Moment hierarchy for the spin-1/2 XYZ model in a field on the stacked Lieb lattice, J = (1, 1, 1), η = 0.5, Δ = 0.2, h = 3

Spins 1/2 with Pauli matrices X, Y, Z sit on the infinite stacked Lieb lattice (identical layers directly above each other). Its 3D cell has three sites (A, B1, B2), and B1(0,1,0) is B1 shifted by (0,1,0) cells. Each cell's seven bonds form three symmetry classes:
class 1, J₁ = 1: A–B1, A–B1(0,1,0), A–B2, A–B2(1,0,0) (in a layer, making sheets)
class 2, J₂ = 1: A–A(0,0,1) (between layers, making chains)
class 3, J₃ = 1: B1–B1(0,0,1), B2–B2(0,0,1) (between layers, making chains)
H = Σ J (XᵢXⱼ + η YᵢYⱼ + Δ ZᵢZⱼ) − h Σ Zᵢ counts each bond once, with η = 0.5, Δ = 0.2 and h = 3. Bound the ground-state energy per site, e.

Bounds and proved ranges are rounded outwards (lower ends down, upper ends up), and the levels in the term-by-term sum down. Gaps and percentages come from the printed numbers.

Let x₁, x₂, x₃ be the means of ⟨XX⟩ over each class, y₁, y₂, y₃ those of ⟨YY⟩ over each class, z₁, z₂, z₃ those of ⟨ZZ⟩ over each class and m(A), m(B) those of ⟨Z⟩ over each letter's sites. Then e = (4/3)x₁ + (1/3)x₂ + (2/3)x₃ + (2/3)y₁ + (1/6)y₂ + (1/3)y₃ + (4/15)z₁ + (1/15)z₂ + (2/15)z₃ − m(A) − 2m(B). Let each bond take the field 0.5 |J| from an A site and 0.75 |J| from a B site. One bond splits into blocks with ZZ = −1 and 1, with levels −0.2 ± √2.3125, 0.2 ± √1.8125 in class 1; −1.7, 1.3, 0.2 ± √1.25 in class 2; −1.7, 1.3, 0.2 ± √2.5 in class 3. Term by term, e ≥ −(4/3) × 1.7207 − 1.7 > −3.9943.

Any state bounds e from above. These repeat a unit along the given cell vectors, perhaps with commuting or disjoint gates on top, so that interval arithmetic can evaluate them on the infinite lattice.
optimized unit | repeated by | e ≤
six unentangled spins | (1,0,0) (0,1,0) (0,0,2) | −3.1623
six spins with 14 commuting gates exp(−iθSᶻSᶻ), one a bond, in local axes | (1,0,0) (0,1,0) (0,0,2) | −3.1824
one 16-site and one 8-site cluster | (1,1,0) (1,−1,2) (1,−1,−2) | −3.1747
one 16-site and one 8-site cluster joined by six 4-site gates | (1,1,0) (1,−1,2) (1,−1,−2) | −3.1822

The matrix ⟨P†Q⟩ over any list of operators is positive semidefinite in every state. A ground state averaged over symmetries keeps its energy, so entries can be equated under translations and 16 point operations, and many vanish or coincide by spin symmetries and time reversal. Optimizing over the remaining entries, or moments, is a semidefinite program, whose dual certificate is verified in interval arithmetic. Lists are centred on A and B1, with 1 included, and reach is the sum of an operator's sites' distances from the centre, in bonds. For example, with A, B1, A(0,0,1), B2 as sites 0 to 3, the matrix's real part includes
P \ Q | X₀ | X₁ | X₂ | iZ₀Y₂ | iZ₀Y₃
X₀ | 1 | x₁ | x₂ | y₂ | y₁
X₁ | x₁ | 1 | ⟨X₁X₂⟩ | 0 | 0
X₂ | x₂ | ⟨X₁X₂⟩ | 1 | −z₂ | 0
iZ₀Y₂ | y₂ | 0 | −z₂ | 1 | ⟨Y₂Y₃⟩
iZ₀Y₃ | y₁ | 0 | 0 | ⟨Y₂Y₃⟩ | 1

rung | operators added (how many at each centre) | moments | e ≥ | relative gap to −3.1824 | seconds
1 | X, Y, Z to reach 1 (21+15); H's own bond strings to reach 1 (18+12) | 54 | −3.2750 | 2.9% | <0.1
2 | X, Y, Z to reach 2 (63+51) | 168 | −3.2708 | 2.8% | 0.1
3 | other Pauli strings on bonds to reach 1 (36+24) | 246 | −3.2235 | 1.3% | 0.2
4 | products of spins two steps apart to reach 2 (261+162) | 1272 | −3.1922 | 0.31% | 2
5 | H's own bond strings to reach 3 (84+60); three-spin products to reach 2 (405+162) | 2981 | −3.1882 | 0.18% | 23
Three-spin products live on connected triples.

Starting from rung 4's −3.1922, each group of operators is either dropped or extended by one shell, and the extensions' gains were used to choose rung 5:
operators | e ≥ if dropped | next reach (how many) | moments | e ≥ if extended
X, Y, Z | −3.1947 | 3 (153+123) | 2144 | −3.1914
H's own bond strings | −3.1948 | 3 (84+60) | 2214 | −3.1896
other Pauli strings on bonds | −3.1956 | 3 (168+120) | 2472 | −3.1893
products of spins two steps apart | −3.2235 | not run | – | –
three-spin products | absent | 2 (405+162) | 1414 | −3.1900
Dropping products of spins two steps apart costs most, 0.0313 or 319% of that rung's gap. Of the extensions that were run, that of other Pauli strings on bonds gains most, 0.0029 or 30% of that rung's gap. Adding other Pauli strings on bonds gained 0.0473 at first, but only 0.0034 of that is lost by dropping them now.

Rung 5 raises the −3.9943 found by hand to −3.1882, with a separate certificate that isn't printed. So −3.1882 ≤ e ≤ −3.1824, which is 0.0201 to 0.0259 below the unentangled state's −3.1623. Diagonalizing 12 sites with periods (1,1,0) (1,0,−2) (1,−1,0) gives an uncertified −3.1874. Minimizing and maximizing a mean under rung 4 and e ≤ −3.1824 bounds it too.
symmetry-averaged mean | rung 5, uncertified | best trial state | proved range
x₁ | −0.719 | −0.724 | −0.777 to −0.654
x₂ | −0.816 | −0.823 | −0.886 to −0.727
x₃ | −0.633 | −0.637 | not run
y₁ | −0.060 | −0.048 | not run
y₂ | −0.069 | −0.052 | not run
y₃ | −0.049 | −0.038 | not run
z₁ | 0.188 | 0.197 | not run
z₂ | 0.101 | 0.112 | not run
z₃ | 0.312 | 0.319 | not run
m(A) | 0.394 | 0.395 | not run
m(B) | 0.586 | 0.586 | 0.511 to 0.656
XX on A–B1(0,0,1) (2 steps) | 0.727 | not run | 0.663 to 0.783
XX on A–A(1,0,0) (2 steps) | 0.822 | not run | 0.735 to 0.891
XX on A–B1(1,0,0) (3 steps) | −0.731 | not run | −0.793 to −0.642
XX on A–A(1,0,1) (3 steps) | −0.825 | not run | not run
XX on A–B1(1,0,1) (4 steps) | 0.731 | not run | not run

At other values of h, rung 4 and a state with commuting gates, its repeating unit and angles chosen afresh for each row, give these bounds, beside some of the rung's uncertified means:
h | e ≥ | e ≤ | relative gap | m(A) | m(B) | XX on A–B1(0,0,1)
0 | −2.4226 | −2.4080 | 0.61% | 0.00 | 0.00 | 0.95
1 | −2.5058 | −2.4928 | 0.52% | 0.11 | 0.19 | 0.93
2 | −2.7602 | −2.7495 | 0.39% | 0.24 | 0.39 | 0.86
4 | −3.8020 | −3.7953 | 0.18% | 0.57 | 0.76 | 0.52
5 | −4.6058 | −4.5924 | 0.29% | 0.88 | 0.94 | 0.19
7 | −6.5607 | −6.5566 | 0.063% | 0.99 | 0.99 | 0.02